A gap from dropping squares of the density: two C–O π bonds and two lone pairs of Cr(CO)₅

Cr(CO)₅, square pyramidal at the metal. Bond lengths in Å: C6–O7, C10–O11 1.15. We keep 8 electrons in 6 localized RHF/6-31G orbitals, and freeze the other 86. Filled in the mean field: 1 = sp(O7), 2 = sp(O11), 3 = π(C6–O7), 4 = π(C10–O11). Empty: 5 = π*(C6–O7), 6 = π*(C10–O11).
H = Σ h_pq E_pq + ½ Σ (pq|rs) (E_pq E_rs − δ_qr E_ps), where E_pq = a†_p↑ a_q↑ + a†_p↓ a_q↓. It is defined by these rounded integrals, in millihartree, with h_pq = h_qp and (pq|rs) = (qp|rs) = (rs|pq). Any others are small, and are set to zero.
h11 = −3446, h22 = −3480, h33 = −2974, h44 = −3031, h55 = −2175, h66 = −2079, h13 = 1, h14 = 1, h15 = −4, h16 = 5, h23 = −1, h24 = −15, h25 = −1, h26 = 14, h34 = −3, h35 = 420, h36 = −4, h45 = −1, h46 = 417, h56 = 7
(11|11) = 895, (11|22) = 115, (11|33) = 625, (11|44) = 126, (11|55) = 457, (11|66) = 142, (22|22) = 895, (22|33) = 125, (22|44) = 646, (22|55) = 136, (22|66) = 423, (33|33) = 624, (33|44) = 139, (33|55) = 510, (33|66) = 164, (44|44) = 647, (44|55) = 156, (44|66) = 475, (55|55) = 545, (55|66) = 197, (66|66) = 515
(13|13) = 73, (15|15) = 41, (24|24) = 79, (26|26) = 35, (35|35) = 144, (46|46) = 124, (56|56) = 1
(11|14) = 1, (11|16) = −6, (11|23) = 1, (11|24) = 4, (11|25) = −1, (11|26) = −3, (11|34) = 1, (11|35) = −200, (11|36) = 3, (11|45) = −1, (11|46) = 10, (11|56) = −1, (22|13) = −1, (22|14) = −2, (22|15) = 1, (22|16) = 2, (22|25) = 1, (22|34) = 1, (22|35) = 9, (22|36) = −1, (22|45) = 1, (22|46) = −193, (33|13) = 1, (33|14) = 1, (33|15) = −1, (33|16) = −3, (33|24) = 4, (33|25) = −1, (33|26) = −4, (33|34) = 1, (33|35) = −116, (33|36) = 3, (33|45) = −1, (33|46) = 15, (33|56) = −1, (44|13) = −1, (44|14) = −1, (44|15) = 1, (44|16) = 2, (44|25) = 1, (44|35) = 13, (44|36) = −1, (44|45) = 1, (44|46) = −131, (55|15) = 1, (55|16) = −1, (55|24) = 3, (55|26) = −3, (55|35) = 17, (55|36) = 2, (55|45) = −1, (55|46) = 23, (66|13) = −1, (66|15) = 1, (66|16) = 2, (66|35) = 23, (66|36) = −1, (66|45) = 1, (66|46) = 20, (66|56) = 1
(13|15) = −52, (13|35) = −1, (14|46) = 1, (15|35) = 1, (15|36) = 1, (15|56) = 1, (16|35) = 2, (24|26) = −49, (35|36) = −1, (35|46) = 5, (35|56) = 1

The aim is a proved window on the lowest singlet level, with a gap that comes from an operator below H whose levels can be written down. The exact low levels and their states were computed first, by diagonalization. No proof relies on them, but they were used to pose the problem, and help to choose where to start, which bounds to try or keep and when to stop. A ket such as |22u2d0⟩ is the normalized, spin-adapted configuration with those occupations n1, n2, …, where u and d are single electrons that raise and lower the running spin by ½ (Condon–Shortley phases, creators in orbital order). Numbers are shown rounded, so 0.00 need not be exactly zero, and bounds are rounded outwards. Any number whose inputs aren't all shown comes from unrounded values, and a list of the lowest or largest may stop within a tie.

Setting up
E₁ ≤ E₂ ≤ … are the levels of H on the 105 singlet configurations of 8 electrons.
Measure energies from ⟨222200|H|222200⟩ = −16001. The mean field of |222200⟩, F_pq = h_pq + Σ_r n_r [(pq|rr) − ½(pr|rq)], has F11 = −892, F22 = −892, F33 = −645, F44 = −641, F55 = 158 and F66 = 170, with the rest at most 4 in size.
The lowest diagonal energies:
  |222200⟩ at 0
  ⟨22u2d0|H|22u2d0⟩ = F55 − F33 − (33|55) + 2(35|35) = 158 + 645 − 510 + 2·144 = 581 (π(C6–O7) → π*(C6–O7))
  ⟨222u0d|H|222u0d⟩ = F66 − F44 − (44|66) + 2(46|46) = 170 + 641 − 475 + 2·124 = 584 (π(C10–O11) → π*(C10–O11))
  ⟨222ud0|H|222ud0⟩ = F55 − F44 − (44|55) = 158 + 641 − 156 = 643 (π(C10–O11) → π*(C6–O7))
  |22u20d⟩ at 651, |u222d0⟩ at 675

A trial state for E₁
Let ψ be the normalized lowest state in a trial space of selected configurations, with the mean μ (an upper bound), the residual r = (H − μ)ψ and the variance σ² = |r|². Select |222200⟩. Then μ = 0.0 and σ² = 39200. Adding a configuration f, with residual r and Δ = H_ff − μ, should lower μ by the second-order gain √(Δ²/4 + r²) − Δ/2 ≈ r²/Δ. Each addition cancels its share of σ², but brings new residuals.
Candidates to add:
  |222002⟩ (π(C10–O11)² → π*(C10–O11)²): r = 124, Δ = 1132, gain 13, share 39%
  |220220⟩ (π(C6–O7)² → π*(C6–O7)²): r = 144, Δ = 1023, gain 20, share 53%
  |202202⟩: r = 35, Δ = 1912, gain 0.64, share 3%
  |022220⟩: r = 41, Δ = 1794, gain 0.94, share 4%
Add |222002⟩ and |220220⟩, the best two of these for μ. Then μ = −32.8 and σ² = 3980. If the first level is E and the second is at least β > μ, then ⟨(H − E)(H − β)⟩ ≥ 0 gives Temple's bound E ≥ μ − σ²/(β − μ), whose last term is the loss.

Dropping every square
For any occupations ν, put ρ_pp = n_p − ν_p and, for p < q, ρ_pq = E_pq + E_qp. With a and b running over these pairs, H = c + Σ u_a ρ_a + W, where W = ½ Σ (a|b) ρ_a ρ_b and u_pq = h_pq + Σ_r [ν_r (pq|rr) − ½(pr|rq)]. Any part of W with a positive definite matrix is a sum of squares and can be dropped, as in Onsager's argument.
Take ν from |222200⟩, so that u_pq = F_pq + ½ Σ_r (ν_r − 1)(pr|rq):
  u11 = −892 + ½(895 + 73 − 41) = −428.5
  u22 = −892 + ½(895 + 79 − 35) = −422.5
  u33 = −645 + ½(73 + 624 − 144) = −368.5
  u44 = −641 + ½(79 + 647 − 124) = −340
  u55 = 158 + ½(41 + 144 − 545 − 1) = −22.5
  u66 = 170 + ½(35 + 124 − 1 − 515) = −8.5
  u35 = 0 + ½(−52 − 116 − 17) = −92.5
  u46 = −1 + ½(−49 − 131 − 20) = −101
  u13 = −2, u14 = −1, u15 = −2, u16 = −4, u23 = 1, u24 = 1, u25 = −1.5, u34 = 2.5, u36 = 2.5, u45 = −1, u56 = 3
There W has the mean ½ Σ (pq|pq)⟨ρ_pq²⟩ = 41 + 35 + 144 + 124 = 344, so c = −344. The rounded matrix (a|b) is positive definite, by an exact check, once 0.5 is added to each (pq|pq) with p < q. As ρ_pq² ≤ 4, this shows that W ≥ −½·0.5·4·15 = −15. That leaves the one-electron operator 2760 + Σ u_pq E_pq. Rotating the orbitals to diagonalize u turns its diagonal into −428.7, −422.5, −391.9, −367.9, 0.3 and 20.3. The lowest fillings in this sector:
  222200, one singlet: 2760 − 2·428.75 − 2·422.53 − 2·391.9 − 2·367.9 = −462.2
  222110, one singlet: −462.2 + 367.9 + 0.3 = −94.0
  222101, one singlet: −462.2 + 367.9 + 20.3 = −74.0
So E₁ ≥ −463 and E₂ ≥ −94. With β = −94, which isn't above μ, there's no bound yet.

Keeping squares within bonds
To keep more, split the orbitals into pieces, and keep back from W some squares within single pieces. Borrow ½ε ρ_pq² for each pair across pieces, with ε the least whole number that makes the rest positive definite given Σ ρ_pp = 0. For such a pair u ρ_pq − ½ε ρ_pq² ≥ −(|u| + ε) m, where m can be n_p + n_q, 2 or 4 − n_p − n_q, and we take these for ν_p + ν_q below, at and above 2. What remains is a sum of independent pieces, whose levels add.
The pieces are (3,5), (4,6), orbital 1 and orbital 2. With nothing kept, ε = 1 and level 2 is β = −125, with three electrons in (3,5) and one electron in (4,6). Each round scans a grid of multiples for each square, and a grid of changes to all of them at once. Each row is the best of one scan.
Changing these multiples of squares, with any others as they were (a negative one is borrowed):
  35(ρ35 + 0.5(ρ55 − ρ33))²: ε = 1, β = −59
  30(ρ46 + 0.6(ρ66 − ρ44))²: ε = 1, β = −57
  25(ρ33 + ρ55)²: ε = 1, β = −106
  25(ρ44 + ρ66)²: ε = 1, β = −106
  −50ρ11²: ε = 1, β = −125
  −50ρ22²: ε = 1, β = −125
  25(ρ35 + 0.5(ρ55 − ρ33))², 25(ρ46 + 0.6(ρ66 − ρ44))², 10(ρ33 + ρ55)², 10(ρ44 + ρ66)², 10ρ11² and 10ρ22²: ε = 1, β = 4
Keep 25(ρ35 + 0.5(ρ55 − ρ33))², 25(ρ46 + 0.6(ρ66 − ρ44))², 10(ρ33 + ρ55)², 10(ρ44 + ρ66)², 10ρ11² and 10ρ22². Level 2 then has three electrons in (3,5) and one electron in (4,6).
Changing these multiples of squares:
  30(ρ35 + 0.5(ρ55 − ρ33))²: ε = 1, β = 13
  20(ρ46 + 0.6(ρ66 − ρ44))²: ε = 1, β = −6
  25(ρ33 + ρ55)²: ε = 1, β = 19
  25(ρ44 + ρ66)²: ε = 1, β = 19
  −50ρ11²: ε = 1, β = 4
  −50ρ22²: ε = 1, β = 4
  30(ρ35 + 0.5(ρ55 − ρ33))², 30(ρ46 + 0.6(ρ66 − ρ44))², −15(ρ33 + ρ55)², −15(ρ44 + ρ66)², −15ρ11² and −15ρ22²: ε = 1, β = −28
Keep 25(ρ33 + ρ55)². Level 2 then has three electrons in (3,5) and one electron in (4,6).
Changing these multiples of squares:
  30(ρ35 + 0.5(ρ55 − ρ33))²: ε = 1, β = 28
  20(ρ46 + 0.6(ρ66 − ρ44))²: ε = 1, β = 9
  10(ρ33 + ρ55)²: ε = 1, β = 4
  25(ρ44 + ρ66)²: ε = 1, β = 34
  −50ρ11²: ε = 1, β = 19
  −50ρ22²: ε = 1, β = 19
  30(ρ35 + 0.5(ρ55 − ρ33))², 30(ρ46 + 0.6(ρ66 − ρ44))², 0(ρ33 + ρ55)², −15(ρ44 + ρ66)², −15ρ11² and −15ρ22²: ε = 1, β = −13
Keep 25(ρ44 + ρ66)². Level 2 then has three electrons in (3,5) and one electron in (4,6).
Changing these multiples of squares:
  30(ρ35 + 0.5(ρ55 − ρ33))²: ε = 1, β = 43
  20(ρ46 + 0.6(ρ66 − ρ44))²: ε = 1, β = 24
  10(ρ33 + ρ55)²: ε = 1, β = 19
  10(ρ44 + ρ66)²: ε = 1, β = 19
  −50ρ11²: ε = 1, β = 34
  −50ρ22²: ε = 1, β = 34
  30(ρ35 + 0.5(ρ55 − ρ33))², 30(ρ46 + 0.6(ρ66 − ρ44))², 0(ρ33 + ρ55)², 0(ρ44 + ρ66)², −15ρ11² and −15ρ22²: ε = 1, β = 2
Keep 30(ρ35 + 0.5(ρ55 − ρ33))². Level 2 then has three electrons in (3,5) and one electron in (4,6).
Keeping 30(ρ35 + 0.5(ρ55 − ρ33))² + 25(ρ46 + 0.6(ρ66 − ρ44))² + 25(ρ33 + ρ55)² + 25(ρ44 + ρ66)² + 10ρ11² + 10ρ22², an exact check allows ε = 1. The pairs across pieces take c to −378 and the u_pp to −422.5, −417.5, −360, −332.5, −26.5 and −12.5. Each piece's levels, for 0, 1, 2, … electrons:
  (3,5): 850; 420, 819; singlets 38, 501, 852 and triplet 363.5; 33, 432; 77
  (4,6): 801; 387, 788; singlets 24, 478, 838 and triplet 356; 42, 443; 111
  orbital 1: 885; 432.5; 0
  orbital 2: 875; 427.5; 0
The lowest sums that can be a singlet:
  nothing excited: −378 + 38.1 + 24 + 0 + 0 = −315.9
  three electrons in (3,5) and one electron in (4,6): −378 + 33.3 + 387.3 + 0 + 0 = 42.6
  one electron in (3,5) and three electrons in (4,6): −378 + 419.8 + 42.3 + 0 + 0 = 84.1
So E₁ ≥ −316 and E₂ ≥ 42. With β = 42, E₁ ≥ −32.8 − 3980/74.8 = −87.
Keeping the Coulomb terms was also tried, but no try beats the β = −427.5 of a diagonal bound without them (computed), so it isn't used. Treating the lowest few configurations exactly was also tried, and gives β = −240 in the best try (computed), so it isn't used.

Improving the trial state for E₁
Candidates to add:
  |222u0d⟩: r = −0.1049·212.13 − 0.985·1.414 = −23.645, Δ = 617, gain 0.905, share 14%
  |22u2d0⟩: r = −0.134·188 = −25, Δ = 614, gain 1.0, share 16%
  |22uudd⟩: r = −0.985·8.7 + 0.13·8.7 + 0.105·8.7 = −6.5, Δ = 1079, gain 0.039, share 1%
  |220022⟩ (π(C6–O7)² π(C10–O11)² → π*(C6–O7)² π*(C10–O11)²): r = −0.1344·124 − 0.105·144 = −31.8, Δ = 2250, gain 0.45, share 25%
  |202202⟩ (sp(O11)² → π*(C10–O11)²): r = 0.985·35 − 0.105·79 = 26, Δ = 1945, gain 0.35, share 17%
  |022220⟩ (sp(O7)² → π*(C6–O7)²): r = 0.985·41 − 0.134·73 = 30.6, Δ = 1827, gain 0.51, share 24%
Add all but |222u0d⟩ and |22uudd⟩, the best four of these for the window. Then μ = −35.4 and σ² = 787. So E₁ ≥ −35.37 − 787/77.4 = −45.6. Choosing by gain gives μ = −36.0, σ² = 1030, E₁ ≥ −49.3. From here, aim for a window of at most 1 on E₁.
The largest |r| are 24 on |222u0d⟩, 6.9 on |22uudd⟩ and 5.8 on |22u0d2⟩. Totals above each cut:
  above 20: one configuration, gain 0.94, share 74%
  above 5: five configurations, gain 1.0, share 93%
  above 2: 10 configurations, gain 1.1, share 99%
  above 1: 15 configurations, gain 1.1, share 99.6%
This step's goal is to bring the window on E₁ below 0.92. Of the cuts on |r| that were tried (20, 10, 5 and 2), take the highest that meets the goal. Add all above 5, and then any whose new residuals are above it, which takes the trial space from seven to 13 configurations. Then μ = −36.48 and σ² = 43.3. So E₁ ≥ −36.48 − 43.3/78.5 = −37.04.

Result
So E₁ lies in [−37.04, −36.48], a window of 0.56. Diagonalization gives E₁ = −36.527 and E₂ = 487 (computed).
Temple's loss with each β, for the states with σ² = 3980 and 43.3:
  no squares kept, β = −94: no bound
  squares within bonds, β = 42: 53 and 0.55
  the exact E₂, β = 487: 7.7 and 0.083